Width of the third band of the optical superlattice cos 4x − 0.8 cos 6x − 2 cos 10x

An atom on the infinite line has H = −d²/dx² + V with V = cos 4x − 0.8 cos 6x − 2 cos 10x, of period π, in recoil units. Bound the width of band 3, counting the lowest as 1.

Bounds are rounded outwards (lower ones down, upper ones up). Percentages, and bounds on the width for this V, come from the printed numbers.

V is even, so by Floquet theory gap n lies between the levels aₙ and bₙ that grow out of cos nx and sin nx. Band 3 runs from max(a₂, b₂) to min(a₃, b₃), and bounding all four as below shows that these are a₂ and a₃. Subdividing the period proves V ≥ v = −2.24, against −3.8 from the amplitudes alone.

a₂ is the second level among 1, cos 2x, cos 4x, …, where
V × 1 = cos 4x − 0.8 cos 6x − 2 cos 10x
V cos 2x = 0.5 cos 2x − 0.4 cos 4x + 0.5 cos 6x − 1.4 cos 8x − cos 12x
V cos 4x = 0.5 − 0.4 cos 2x − cos 6x + 0.5 cos 8x − 0.4 cos 10x − cos 14x
Twice the mean of f(H − E)g, for f and g up to cos 4x, is the matrix

  [−2E, 0, 1]
  [0, 4.5 − E, −0.4]
  [1, −0.4, 16 − E]

At E = 4.487 its pivots in Gaussian elimination (exact in sign) are −8.97, 0.0130 and −0.683. As two are negative, min–max gives a₂ < 4.487. On the omitted waves H − E ≥ q² + v − E, where q ≥ 6 is the wave number. So the Schur complement is at least the matrix minus Σ uuᵀ/(q² + v − E), with u each wave's column of couplings. For the lower bound take E = 4.438:

omitted | u | denominator
cos 6x | (−0.8, 0.5, −1) | 36 − 2.24 − 4.438 = 29.322
cos 8x | (0, −1.4, 0.5) | 64 − 2.24 − 4.438 = 57.322
cos 10x | (−2, 0, −0.4) | 100 − 2.24 − 4.438 = 93.322
cos 12x | (0, −1, 0) | 144 − 2.24 − 4.438 = 137.322
cos 14x | (0, 0, −1) | 196 − 2.24 − 4.438 = 189.322

The entries that change are
(1, 1): −8.876 − 0.64/29.322 − 4/93.322 ≈ −8.940689
(1, 2): 0 + 0.4/29.322 ≈ 0.013642
(1, 3): 1 − 0.8/29.322 − 0.8/93.322 ≈ 0.964144
(2, 2): 0.062 − 0.25/29.322 − 1.96/57.322 − 1/137.322 ≈ 0.011999
(2, 3): −0.4 + 0.5/29.322 + 0.7/57.322 ≈ −0.370736
(3, 3): 11.562 − 1/29.322 − 0.25/57.322 − 0.16/93.322 − 1/189.322 ≈ 11.516538

The pivots become −8.94, 0.0120 and 0.276. As only one is negative, a₂ ≥ 4.438.

a₃ is the second level among cos x, cos 3x, cos 5x, …, where
V cos x = 0.5 cos 3x + 0.1 cos 5x − 0.4 cos 7x − cos 9x − cos 11x
V cos 3x = 0.5 cos x − 0.4 cos 3x − 0.5 cos 7x − 0.4 cos 9x − cos 13x
V cos 5x = 0.1 cos x − cos 5x + 0.5 cos 9x − 0.4 cos 11x − cos 15x
Up to cos 5x the matrix is

  [1 − E, 0.5, 0.1]
  [0.5, 8.6 − E, 0]
  [0.1, 0, 24 − E]

At E = 8.633 its pivots are −7.63, −0.000247 and 15.5. As two are negative, a₃ < 8.633. For the lower bound take E = 8.616:

omitted | u | denominator
cos 7x | (−0.4, −0.5, 0) | 49 − 2.24 − 8.616 = 38.144
cos 9x | (−1, −0.4, 0.5) | 81 − 2.24 − 8.616 = 70.144
cos 11x | (−1, 0, −0.4) | 121 − 2.24 − 8.616 = 110.144
cos 13x | (0, −1, 0) | 169 − 2.24 − 8.616 = 158.144
cos 15x | (0, 0, −1) | 225 − 2.24 − 8.616 = 214.144

The entries that change are
(1, 1): −7.616 − 0.16/38.144 − 1/70.144 − 1/110.144 ≈ −7.643530
(1, 2): 0.5 − 0.2/38.144 − 0.4/70.144 ≈ 0.489054
(1, 3): 0.1 + 0.5/70.144 − 0.4/110.144 ≈ 0.103497
(2, 2): −0.016 − 0.25/38.144 − 0.16/70.144 − 1/158.144 ≈ −0.031158
(2, 3): 0 + 0.2/70.144 ≈ 0.002851
(3, 3): 15.384 − 0.25/70.144 − 0.16/110.144 − 1/214.144 ≈ 15.374314

The pivots become −7.64, 0.000133 and 14.7. As only one is negative, a₃ ≥ 8.616.

So 4.129 ≤ a₃ − a₂ ≤ 4.195. With other numbers of waves in each sector:

waves | a₂ | a₃ | uncertainty/width | time
2 | [4.433, 4.501] | [8.616, 8.633] | 2.0% | 2 ms
3 | [4.438, 4.487] | [8.616, 8.633] | 1.6% | 2 ms
4 | [4.438, 4.480] | [8.6164, 8.6260] | 1.2% | 2 ms
5 | [4.4403, 4.4474] | [8.6166, 8.6230] | 0.32% | 2 ms
6 | [4.4403, 4.4474] | [8.6166, 8.6230] | 0.32% | 2 ms
7 | [4.440413, 4.440427] | [8.61669071, 8.61669141] | 0.00035% | 2 ms

The width therefore lies in [4.17626371, 4.17627841], about 84% of the free value 9 − 4. Against a₃ ≈ 8.616691, the upper bound from three waves, 8.632751, is 0.016060 too high and the lower one, 8.616126, is 0.000565 too low. Using the smallest denominator throughout would leave it 0.022988 too low. Aronszajn's projection of V − v on the same waves leaves it 0.000388 too low.

A band's Wannier function is centred on x = 0 if its two edges have the same parity, and on π/2 otherwise (Kohn, Zak). Certified with up to 24 waves, and rounded outwards:

band | bottom | top | centre
1 | a₀ ≥ −0.059 | b₁ ≤ 0.917 | π/2
2 | a₁ ≥ 0.943 | b₂ ≤ 3.468 | π/2
3 | a₂ ≥ 4.440 | a₃ ≤ 8.617 | 0
4 | b₃ ≥ 9.362 | b₄ ≤ 15.949 | 0
5 | a₄ ≥ 15.977 | a₅ ≤ 23.990 | 0

Changing one amplitude:

amplitude of cos 10x | width of band 3
2 | [4.10, 4.11]
0 | [4.14, 4.15]
−1 | [4.16, 4.17]
−2 | [4.17, 4.18]
−4 | [4.18, 4.19]
−6 | [4.18, 4.19]